Completing the square for a hindered plane rotor

(a) A plane rotor has H = −d²/dθ² + V with V = 2 cos 2θ + (1/2) cos 3θ, on 2π-periodic functions and in units of its rotational constant. E₀ is its lowest energy. Bound E₀ from below by factorizing H, and from above by a trial state.
(b) As in (a), with V = 2 cos 2θ + cos 3θ.

Bounds are rounded outwards (lower ones down, upper ones up). Gaps, and the percentages by which bounds miss, come from the rounded numbers as printed.

(a) The ground state has no node, so work among states even in θ. With c = cos θ ∈ [−1, 1], V = 2c³ + 4c² − 3c/2 − 2.

For real W(θ), integrating ‖ψ′ + Wψ‖² by parts gives H = A†A + U, with A = d/dθ + W and U = V + W′ − W². As A†A ≥ 0, E₀ ≥ inf U, and a number lies under U if the difference can be written with no negative term.

With W = ac sin θ, U = a²c⁴ + 2c³ + (−a² + 2a + 4)c² − 3c/2 − a − 2, and inf U is largest near a = −1.43. For W = −(3c/2) sin θ,
  W′ = 3/2 − 3c² and W² = 9c²/4 − 9c⁴/4
  U = 9c⁴/4 + 2c³ − 5c²/4 − 3c/2 − 1/2
  U + 47/40 = 9c⁴/4 + 2c³ − 5c²/4 − 3c/2 + 27/40 = (9/4)(c² + 4c/9 − 1/2)² + (5/9)(c − 9/20)² ≥ 0
so E₀ ≥ −47/40 = −1.175.

With W = (bc + a) sin θ, U = b²c⁴ + (2ab + 2)c³ + (a² − b² + 2b + 4)c² + (−2ab + a − 3/2)c − a² − b − 2, and inf U is largest near a = 0.296 and b = −1.50. For W = (3/10 − 7c/5) sin θ,
  W′ = −14c²/5 + 3c/10 + 7/5 and W² = −49c⁴/25 + 21c³/25 + 187c²/100 − 21c/25 + 9/100
  U = 49c⁴/25 + 29c³/25 − 67c²/100 − 9c/25 − 69/100
  U + 33/40 = (49/25)(c² + 29c/98 − 1/4)² + (49/500)(c − 5/14)² + 989c²/24500 ≥ 0
so E₀ ≥ −33/40 = −0.825.

Upper bound. The mean energy of any trial state is at least E₀. Take ψ = 1 + c/2, so that ψ′ = −(1/2) sin θ. Averaging over the normalized measure, ⟨cⁿ⁺²⟩/⟨cⁿ⟩ = (n + 1)/(n + 2) and odd moments vanish, so ⟨c²⟩ = 1/2 and ⟨c⁴⟩ = 3/8. Then
  norm = ⟨c²/4 + c + 1⟩ = 1/8 + 1 = 9/8
  kinetic = ⟨−c²/4 + 1/4⟩ = −1/8 + 1/4 = 1/8
  potential = ⟨c⁵/2 + 3c⁴ + 45c³/8 + 2c² − 7c/2 − 2⟩ = 9/8 + 1 − 2 = 1/8
and E₀ ≤ (1/8 + 1/8)/(9/8) = 2/9 < 0.223.

A more flexible state does better. Take ψ = 1 − 2c²/3, so that ψ′ = (4c/3) sin θ. With ⟨c⁶⟩ = 5/16 as well,
  norm = ⟨4c⁴/9 − 4c²/3 + 1⟩ = 1/6 − 2/3 + 1 = 1/2
  kinetic = ⟨−16c⁴/9 + 16c²/9⟩ = −2/3 + 8/9 = 2/9
  potential = ⟨8c⁷/9 + 16c⁶/9 − 10c⁵/3 − 56c⁴/9 + 4c³ + 20c²/3 − 3c/2 − 2⟩ = 5/9 − 7/3 + 10/3 − 2 = −4/9
and E₀ ≤ (2/9 − 4/9)/(1/2) = −4/9 < −0.444.

So −0.825 ≤ E₀ ≤ −0.444, a gap of 23% of the zero-point energy (1.66). Numerically (uncertified) E₀ ≈ −0.4725. On the same scale the lower bounds −1.175 and −0.825 miss it by 42% and 21%, and the upper bounds 0.223 and −0.444 by 42% and 1.7%. In the numerical state, and for the last W, ⟨A†A⟩ makes up 17% of E₀ + 33/40 and ⟨U + 33/40⟩ the other 83%.

(b) With c = cos θ ∈ [−1, 1], V = 4c³ + 4c² − 3c − 2.

With W = ac sin θ, U = a²c⁴ + 4c³ + (−a² + 2a + 4)c² − 3c − a − 2, and inf U is largest near a = −1.42. For W = −c sin θ,
  W′ = 1 − 2c² and W² = c² − c⁴
  U = c⁴ + 4c³ + c² − 3c − 1
  U + 9/5 = c⁴ + 4c³ + c² − 3c + 4/5 = (c − 2/5)²[(c + 1)(c + 19/5) + 22/25] + (32/625 − 3c/125) ≥ 0
so E₀ ≥ −9/5 = −1.8.

With W = (bc + a) sin θ, U = b²c⁴ + (2ab + 4)c³ + (a² − b² + 2b + 4)c² + (−2ab + a − 3)c − a² − b − 2, and inf U is largest near a = 0.500 and b = −1.54. For W = (1/2 − 3c/2) sin θ,
  W′ = −3c² + c/2 + 3/2 and W² = −9c⁴/4 + 3c³/2 + 2c² − 3c/2 + 1/4
  U = 9c⁴/4 + 5c³/2 − c² − c − 3/4
  U + 9/8 = 9c⁴/4 + 5c³/2 − c² − c + 3/8 = (9/4)(c² + 5c/9 − 2/5)² + 19c²/180 + 3/200 ≥ 0
so E₀ ≥ −9/8 > −1.13.

With W = (kc² + bc + a) sin θ, U = k²c⁶ + 2bkc⁵ + (2ak + b² − k²)c⁴ + (2ab − 2bk + 3k + 4)c³ + (a² − 2ak − b² + 2b + 4)c² + (−2ab + a − 2k − 3)c − a² − b − 2, and inf U is largest near a = 0.445, b = −1.55 and k = −0.747. For W = (−5c²/6 − 3c/2 + 5/12) sin θ,
  W′ = −5c³/2 − 3c² + 25c/12 + 3/2 and W² = −25c⁶/36 − 5c⁵/2 − 31c⁴/36 + 15c³/4 + 199c²/144 − 5c/4 + 25/144
  U = 25c⁶/36 + 5c⁵/2 + 31c⁴/36 − 9c³/4 − 55c²/144 + c/3 − 97/144
  U + 23/30 = (c + 3/10)²[(c − 7/12)²[(c + 1)(25c/36 + 475/216) + 409/864] + (1 − c)(553/31104 − c/64) + 19/69120] + (1/32)(c − 9/20)² + 1877/576000 ≥ 0
so E₀ ≥ −23/30 > −0.77.

Upper bound. Take ψ = 1 + c/2, so that ψ′ = −(1/2) sin θ. Averaging over the normalized measure, ⟨cⁿ⁺²⟩/⟨cⁿ⟩ = (n + 1)/(n + 2) and odd moments vanish, so ⟨c²⟩ = 1/2 and ⟨c⁴⟩ = 3/8. Then
  norm = ⟨c²/4 + c + 1⟩ = 1/8 + 1 = 9/8
  kinetic = ⟨−c²/4 + 1/4⟩ = −1/8 + 1/4 = 1/8
  potential = ⟨c⁵ + 5c⁴ + 29c³/4 + c²/2 − 5c − 2⟩ = 15/8 + 1/4 − 2 = 1/8
and E₀ ≤ (1/8 + 1/8)/(9/8) = 2/9 < 0.23.

A more flexible state does better. Take ψ = 1 − 2c²/3, so that ψ′ = (4c/3) sin θ. With ⟨c⁶⟩ = 5/16 as well,
  norm = ⟨4c⁴/9 − 4c²/3 + 1⟩ = 1/6 − 2/3 + 1 = 1/2
  kinetic = ⟨−16c⁴/9 + 16c²/9⟩ = −2/3 + 8/9 = 2/9
  potential = ⟨16c⁷/9 + 16c⁶/9 − 20c⁵/3 − 56c⁴/9 + 8c³ + 20c²/3 − 3c − 2⟩ = 5/9 − 7/3 + 10/3 − 2 = −4/9
and E₀ ≤ (2/9 − 4/9)/(1/2) = −4/9 < −0.44.

So −0.77 ≤ E₀ ≤ −0.44, a gap of 17% of the zero-point energy (1.92). Numerically (uncertified) E₀ ≈ −0.524. On the same scale the lower bounds −1.80, −1.13 and −0.77 miss it by 66%, 32% and 13%, and the upper bounds 0.23 and −0.44 by 39% and 4.4%. In the numerical state, and for the last W, ⟨A†A⟩ makes up 10% of E₀ + 23/30 and ⟨U + 23/30⟩ the other 90%.